Three lower bounds compared for a quartic single well

(a) A particle on the line has H = −d²/dx² + V with V = 2x⁴ − x³/2 − 4x (ħ²/2m = 1). E₀ is its lowest energy. Bound E₀ by a solvable potential, by a factorization and by Temple's inequality.
(b) As in (a), with V = 2x⁴ − 2x³ − 4x.

Bounds are rounded outwards (lower ones down, upper ones up), and energy variances are rounded up. Gaps, percentages and ratios of misses come from the rounded numbers as printed.

(a) The harmonic potential V₀ = 25x²/9 − 25x/6 has levels eₙ = (5/3)(2n + 1) − 25/16. Since
  V − V₀ + 6/5 = 2x⁴ − x³/2 − 25x²/9 + x/6 + 6/5 = 2(x² − x/8 − 3/4)² + (55/288)(x − 6/11)² + 1/55 ≥ 0
min–max gives E₀ ≥ 5/48 − 6/5 = −263/240.

For real W(x), integrating ‖ψ′ + Wψ‖² by parts gives H = A†A + U, with A = d/dx + W and U = V + W′ − W². As A†A ≥ 0, E₀ ≥ inf U, and a number lies under U if the difference can be written with no negative term. With W = kx² + bx + a, U = (2 − k²)x⁴ − (2bk + 1/2)x³ − (2ak + b²)x² + (−2ab + 2k − 4)x + b − a², and inf U is largest near a = −1.06, b = 0.858 and k = 1.01. For W = x² + 7x/8 − 17/16,
  W′ = 2x + 7/8 and W² = x⁴ + 7x³/4 − 87x²/64 − 119x/64 + 289/256
  U = x⁴ − 9x³/4 + 87x²/64 − 9x/64 − 65/256
  U + 5/16 = x⁴ − 9x³/4 + 87x²/64 − 9x/64 + 15/256 = x²(x − 9/8)² + (3/32)(x − 3/4)² + 3/512 ≥ 0
so E₀ ≥ −5/16 > −0.32.

Let E₁ be the next level. The harmonic potential V₀ = 121x²/36 − 121x/27 has levels eₙ = (11/6)(2n + 1) − 121/81. Since
  V − V₀ + 8/5 = 2x⁴ − x³/2 − 121x²/36 + 13x/27 + 8/5 = 2(x² − x/8 − 7/8)² + (31/288)(x + 19/93)² + 3227/50220 ≥ 0
min–max gives E₁ ≥ 649/162 − 8/5 = 1949/810 > 7/3. If E₁ ≥ ρ, then (H − E₀)(H − ρ) ≥ 0, so a state of mean energy η < ρ and variance σ² gives Temple's bounds η − σ²/(ρ − η) ≤ E₀ ≤ η.

For ψ = φ = e^(−5(x − 1/2)²/4), Hψ = (2x⁴ − x³/2 − 25x²/4 + 9x/4 + 15/16)φ. Averaging over the normalized φ², x is Gaussian with mean 1/2 and variance 1/5, so ⟨x⟩ = 1/2, ⟨x²⟩ = 9/20, ⟨x³⟩ = 17/40, ⟨x⁴⟩ = 193/400, ⟨x⁵⟩ = 93/160, ⟨x⁶⟩ = 1237/1600, ⟨x⁷⟩ = 3469/3200 and ⟨x⁸⟩ = 51981/32000. Then
  (ψ, Hψ) = ⟨2x⁴ − x³/2 − 25x²/4 + 9x/4 + 15/16⟩ = 193/200 − 17/80 − 45/16 + 9/8 + 15/16 = 1/400
  ‖Hψ‖² = ⟨4x⁸ − 2x⁷ − 99x⁶/4 + 61x⁵/4 + 649x⁴/16 − 465x³/16 − 213x²/32 + 135x/32 + 225/256⟩ = 51981/8000 − 3469/1600 − 122463/6400 + 5673/640 + 125257/6400 − 1581/128 − 1917/640 + 135/64 + 225/256 = 40689/32000
so η = 1/400 and σ² = 40689/32000 − (1/400)² < 1.28. Thus E₀ ≥ 1/400 − 1.28/(7/3 − 1/400) > −0.55.

So −0.32 ≤ E₀ ≤ 0.003, a gap of 13% of the zero-point energy (2.52). Numerically (uncertified) E₀ ≈ −0.140. On the same scale the lower bounds −1.10, −0.32 and −0.55 miss it by 38%, 7.1% and 16%, and the upper by 5.7%. Here the factorization comes 0.41/0.18 ≈ 2.3 times closer than Temple's inequality.

(b) The harmonic potential V₀ = 25x²/9 − 50x/9 has levels eₙ = (5/3)(2n + 1) − 25/9. Since
  V − V₀ + 3/2 = 2x⁴ − 2x³ − 25x²/9 + 14x/9 + 3/2 = 2(x² − x/2 − 5/6)² + (1/18)(x − 1)² + 1/18 ≥ 0
min–max gives E₀ ≥ −10/9 − 3/2 = −47/18.

With W = bx² + a, U = (2 − b²)x⁴ − 2x³ − 2abx² + (2b − 4)x − a², and inf U is largest near a = −1.13 and b = 1.22. For W = 61x²/50 − 28/25,
  W′ = 61x/25 and W² = 3721x⁴/2500 − 1708x²/625 + 784/625
  U = 1279x⁴/2500 − 2x³ + 1708x²/625 − 39x/25 − 784/625
  U + 649/400 = (x − 3/2)²[(1279/2500)(x − 1163/2558)² + 12879/255800] + (3/100)(x − 3/4)² ≥ 0
so E₀ ≥ −649/400 > −1.623.

The harmonic potential V₀ = 4x² − 6x has levels eₙ = 2(2n + 1) − 9/4. Since
  V − V₀ + 3 = 2x⁴ − 2x³ − 4x² + 2x + 3 = 2(x² − x/2 − 7/6)² + (1/6)(x − 1)² + 1/9 ≥ 0
min–max gives E₁ ≥ 15/4 − 3 = 3/4.

For ψ = φ = e^(−3(x − 1)²/2), (H + 1)ψ = (2x⁴ − 2x³ − 9x² + 14x − 5)φ. Averaging over the normalized φ², x is Gaussian with mean 1 and variance 1/6, so ⟨x⟩ = 1, ⟨x²⟩ = 7/6, ⟨x³⟩ = 3/2, ⟨x⁴⟩ = 25/12, ⟨x⁵⟩ = 37/12, ⟨x⁶⟩ = 347/72, ⟨x⁷⟩ = 569/72 and ⟨x⁸⟩ = 5843/432. Then
  (ψ, (H + 1)ψ) = ⟨2x⁴ − 2x³ − 9x² + 14x − 5⟩ = 25/6 − 3 − 21/2 + 14 − 5 = −1/3
  ‖(H + 1)ψ‖² = ⟨4x⁸ − 8x⁷ − 32x⁶ + 92x⁵ + 5x⁴ − 232x³ + 286x² − 140x + 25⟩ = 5843/108 − 569/9 − 1388/9 + 851/3 + 125/12 − 348 + 1001/3 − 140 + 25 = 38/27
so η = −1 − 1/3 = −4/3 and σ² = 38/27 − (1/3)² = 35/27. Thus E₀ ≥ −4/3 − (35/27)/(3/4 + 4/3) = −88/45 > −1.956.

So −1.623 ≤ E₀ ≤ −1.333, a gap of 11% of the zero-point energy (2.68). Numerically (uncertified) E₀ ≈ −1.4680. On the same scale the lower bounds −2.612, −1.623 and −1.956 miss it by 43%, 5.8% and 18%, and the upper by 5.0%. Here the factorization comes 0.488/0.155 ≈ 3.1 times closer than Temple's inequality.